Sharing the field among bonds: the XYZ model in a field on an open chain of five sites

Each site has a spin ½ with Pauli matrices X, Y, Z, and a string is a product of these. Enclose the lowest eigenvalue E₀ of
  (a) H = 2X₁X₂ − Y₁Y₂ + 4X₂X₃ − Y₂Y₃ + 4X₃X₄ − Y₃Y₄ + 2Z₃Z₄ + 4X₄X₅ + Y₄Y₅ + 2Z₄Z₅ − Z₁ − 6Z₂ − 2Z₃ − 6Z₄ − Z₅
  (b) H = −16X₁X₂ + 2Z₁Z₂ − 7X₂X₃ + Y₂Y₃ + 2Z₂Z₃ − 7X₃X₄ + Y₃Y₄ + 2Z₃Z₄ − 16X₄X₅ + 2Z₄Z₅ − 6Z₁ − 9Z₂ − 6Z₃ − 9Z₄ − 6Z₅
  (c) H = 3X₁X₂ − Y₁Y₂ + 3X₂X₃ − Y₂Y₃ + 3X₃X₄ − Y₃Y₄ + 3X₄X₅ − Y₄Y₅ − 8Z₁ − 2Z₂ − 2Z₃ − 2Z₄ − 8Z₅

Bounds are rounded outwards (lower ones down, upper ones up). Percentages come from the rounded numbers as printed.

(a) Giving each term its own lowest eigenvalue, E₀ ≥ −38. On one bond, ZZ = q = ±1 is conserved, so YY = −qXX and the second Z is q times the first. That leaves two anticommuting strings, so xXX + yYY + zZZ with fields −b and −b′ has the lowest level qz − √((x − qy)² + (b + qb′)²), listed below for q = 1 and then −1. Each site's field may be divided among its bonds so as to raise the total. Split H into the left sides of
  2X₁X₂ − Y₁Y₂ − Z₁ − 2Z₂ ≥ min(−√(3² + 3²), −√(1² + 1²)) = −3√2
  4X₂X₃ − Y₂Y₃ − 4Z₂ + Z₃ ≥ min(−√(5² + 3²), −√(3² + 5²)) = −√34
  4X₃X₄ − Y₃Y₄ + 2Z₃Z₄ − 3Z₃ − 2Z₄ ≥ min(2 − √(5² + 5²), −2 − √(3² + 1²)) = −2 − √10
  4X₄X₅ + Y₄Y₅ + 2Z₄Z₅ − 4Z₄ − Z₅ ≥ min(2 − √(3² + 5²), −2 − √(5² + 3²)) = −2 − √34
So E₀ ≥ −4 − 3√2 − √10 − 2√34 ≥ −23.0669.

For an upper bound, start from the state with Z₁ = Z₂ = Z₃ = Z₄ = 1, Z₅ = −1. With c = cos θ and s = sin θ, U = exp(iθG/2) has U†PU = cP + i·sPG if P anticommutes with G. Apply U in turn for
  G = Y₄X₅, c₁ = 3/5, s₁ = 4/5
  G = Y₂X₃, c₂ = 4/5, s₂ = 3/5
  G = X₃Y₄Z₅, c₃ = 15/17, s₃ = −8/17
  G = Y₁X₂, c₄ = 12/13, s₄ = 5/13
Only products of the fixed strings have nonzero means in the starting state, so ⟨X₁X₂⟩ = −s₄ = −5/13, ⟨Y₁Y₂⟩ = c₂s₄ = 4/13, ⟨X₂X₃⟩ = −s₂ = −3/5, ⟨Y₂Y₃⟩ = s₂c₃c₄ = 108/221, ⟨X₃X₄⟩ = s₃ = −8/17, ⟨Y₃Y₄⟩ = −c₁c₂s₃ = 96/425, ⟨Z₃Z₄⟩ = c₁c₂ = 12/25, ⟨X₄X₅⟩ = −s₁ = −4/5, ⟨Y₄Y₅⟩ = −s₁c₃ = −12/17, ⟨Z₄Z₅⟩ = −c₃ = −15/17, ⟨Z₁⟩ = c₄ = 12/13, ⟨Z₂⟩ = c₂c₄ = 48/65, ⟨Z₃⟩ = c₂c₃ = 12/17, ⟨Z₄⟩ = c₁c₃ = 9/17, ⟨Z₅⟩ = −c₁ = −3/5. This gives ⟨H⟩ = 2·(−5/13) − 4/13 + 4·(−3/5) − 108/221 + 4·(−8/17) − 96/425 + 2·(12/25) + 4·(−4/5) − 12/17 + 2·(−15/17) − 12/13 − 6·(48/65) − 2·(12/17) − 6·(9/17) + 3/5 ≤ −20.1265.

Hence −23.0669 ≤ E₀ ≤ −20.1265, a gap of 15% of the trial energy's depth below the spectrum's mean (at 0). Numerically (uncertified) E₀ ≈ −20.4945, so the lower bound has 87% of the slack.

(b) Term by term, E₀ ≥ −92. Split H into the left sides of
  −16X₁X₂ + 2Z₁Z₂ − 6Z₁ − 6Z₂ ≥ min(2 − √(16² + 12²), −2 − √(16² + 0²)) = −18
  −7X₂X₃ + Y₂Y₃ + 2Z₂Z₃ − 3Z₂ − 3Z₃ ≥ min(2 − √(8² + 6²), −2 − √(6² + 0²)) = −8
  −7X₃X₄ + Y₃Y₄ + 2Z₃Z₄ − 3Z₃ − 3Z₄ ≥ −8
  −16X₄X₅ + 2Z₄Z₅ − 6Z₄ − 6Z₅ ≥ −18
So E₀ ≥ −52.

Both values of q tie on every bond, as these fields are tuned to make a product state exact. With ⟨Z⟩ = 1/3 and ⟨X⟩ = 2√2/3 on every site, ⟨H⟩ = −46·(8/9) + 8·(1/9) − 36·(1/3) = −52. The bounds meet, so E₀ = −52.

(c) Term by term, E₀ ≥ −38. Split H into the left sides of
  3X₁X₂ − Y₁Y₂ − 8Z₁ ≥ min(−√(4² + 8²), −√(2² + 8²)) = −4√5
  3X₂X₃ − Y₂Y₃ − 2Z₂ − Z₃ ≥ min(−√(4² + 3²), −√(2² + 1²)) = −5
  3X₃X₄ − Y₃Y₄ − Z₃ − 2Z₄ ≥ −5
  3X₄X₅ − Y₄Y₅ − 8Z₅ ≥ −4√5
So E₀ ≥ −10 − 8√5 ≥ −27.8886.

For an upper bound, start from the state with Z₁ = Z₂ = Z₃ = Z₄ = Z₅ = 1. Apply U in turn for
  G = Y₂X₃, c₁ = 21/29, s₁ = 20/29
  G = X₃Y₄, c₂ = 21/29, s₂ = 20/29
  G = Y₁X₂, c₃ = 12/13, s₃ = 5/13
  G = X₄Y₅, c₄ = 12/13, s₄ = 5/13
Then ⟨X₁X₂⟩ = −s₃ = −5/13, ⟨Y₁Y₂⟩ = c₁s₃ = 105/377, ⟨X₂X₃⟩ = −s₁ = −20/29, ⟨Y₂Y₃⟩ = s₁c₂c₃ = 5040/10933, ⟨X₃X₄⟩ = −s₂ = −20/29, ⟨Y₃Y₄⟩ = c₁s₂c₄ = 5040/10933, ⟨X₄X₅⟩ = −s₄ = −5/13, ⟨Y₄Y₅⟩ = c₂s₄ = 105/377, ⟨Z₁⟩ = c₃ = 12/13, ⟨Z₂⟩ = c₁c₃ = 252/377, ⟨Z₃⟩ = c₁c₂ = 441/841, ⟨Z₄⟩ = c₂c₄ = 252/377, ⟨Z₅⟩ = c₄ = 12/13. This gives ⟨H⟩ = 3·(−5/13) − 105/377 + 3·(−20/29) − 5040/10933 + 3·(−20/29) − 5040/10933 + 3·(−5/13) − 105/377 − 8·(12/13) − 2·(252/377) − 2·(441/841) − 2·(252/377) − 8·(12/13) ≤ −26.4163.

Hence −27.8886 ≤ E₀ ≤ −26.4163, a gap of 5.6% of the trial energy's depth below the spectrum's mean (at 0). Numerically E₀ ≈ −26.4624, so the lower bound has 97% of the slack.